Four bosons on a ring with a lattice of four wells

Four bosons (ħ = m = 1) move in the continuum on a ring of circumference 10, with −5 ≤ x ≤ 5, in the potential v(x) = −0.2 cos(πx/1.25). They have the Rydberg-dressed repulsion w(r) = 0.5/[1 + (r/2)⁶] along the chord r = (10/π)|sin(πΔx/10)|. E is the lowest level without flux. What does a flux Φ of half a quantum do?

Bounds, including those on w and one-particle levels, are rounded outwards (lower ones down, upper ones up). Gaps come from the printed numbers.

The lowest one-particle levels are:
Φ | orbital | free wavenumber | energy to first order in v | certified at least
0 | 1 | 0 | 0 + 0 | −0.007
0 | 2, 3 | ±(1/5)π | 0.197 + 0 ± 0 | 0.188, 0.188
0 | 4, 5 | ±(2/5)π | 0.790 + 0 ± 0.100 | 0.688, 0.887
½ | 1, 2 | ±(1/10)π | 0.049 + 0 ± 0 | 0.042, 0.042
Dropping w gives E ≥ −4 × 0.007 = −0.028, and w ≥ w(10/π) ≥ 0.028 for each of six pairs raises that to 0.140.

A preliminary trial state gives E ≤ 1.18. Bazley's inequality w ≥ P[P(w + c)⁻¹P]⁻¹P − c holds for any projection P and shift c > 0. If P keeps the orbital products with energy under the cutoff 1.18 + 6c, all others stay at or above 1.18, and a finite matrix gives the bound. Projected singly, the pairs in the orbitals (1,1,1,1), even or odd under exchange, would trade means for harmonic means:
pair | number | ⟨w⟩ | 1/⟨1/(w + 0.15)⟩ − 0.15
(1,1) even | 6 | 0.237 | 0.147
First order is about −0.028 + 6 × 0.237 ≈ 1.394. The cutoff 2.08 keeps 57 states and gives 1.159.

Rayleigh–Ritz gives upper bounds, and gaps are relative to w's effect, 1.20.
c | cutoff | states | lower | upper | gap | time
0.15 | 2.08 | 57 | 1.159 | 1.174 | 1.3% | 40 ms
0.5 | 4.18 | 182 | 1.1693 | 1.1717 | 0.20% | 70 ms
1 | 7.18 | 469 | 1.17124 | 1.17138 | 0.012% | 0.13 s
2 | 13.18 | 1364 | 1.171331 | 1.171368 | 0.0031% | 1.0 s
So 1.171331 ≤ E ≤ 1.171368.

The same method encloses the other state.
state | bound without w | main orbitals and weight | lower | upper | minus E
lowest level at Φ = ½ | 0.168 | degenerate | 1.356307 | 1.356346 | [0.184939, 0.185015]
The flux raises the ground state by between 0.184939 and 0.185015.

Other repulsions give:
w | ground state at Φ = 0 | at Φ = ½ | shift
0.05/[1 + (r/2)⁶] | [0.11223, 0.11225] | [0.30784, 0.30787] | [0.19559, 0.19564]
0.125/[1 + (r/2)⁶] | [0.30535, 0.30540] | [0.50026, 0.50028] | [0.19486, 0.19493]
0.25/[1 + (r/2)⁶] | [0.60697, 0.60701] | [0.79927, 0.79932] | [0.19226, 0.19235]
0.75/[1 + (r/2)⁶] | [1.70801, 1.70831] | [1.88501, 1.88534] | [0.17670, 0.17733]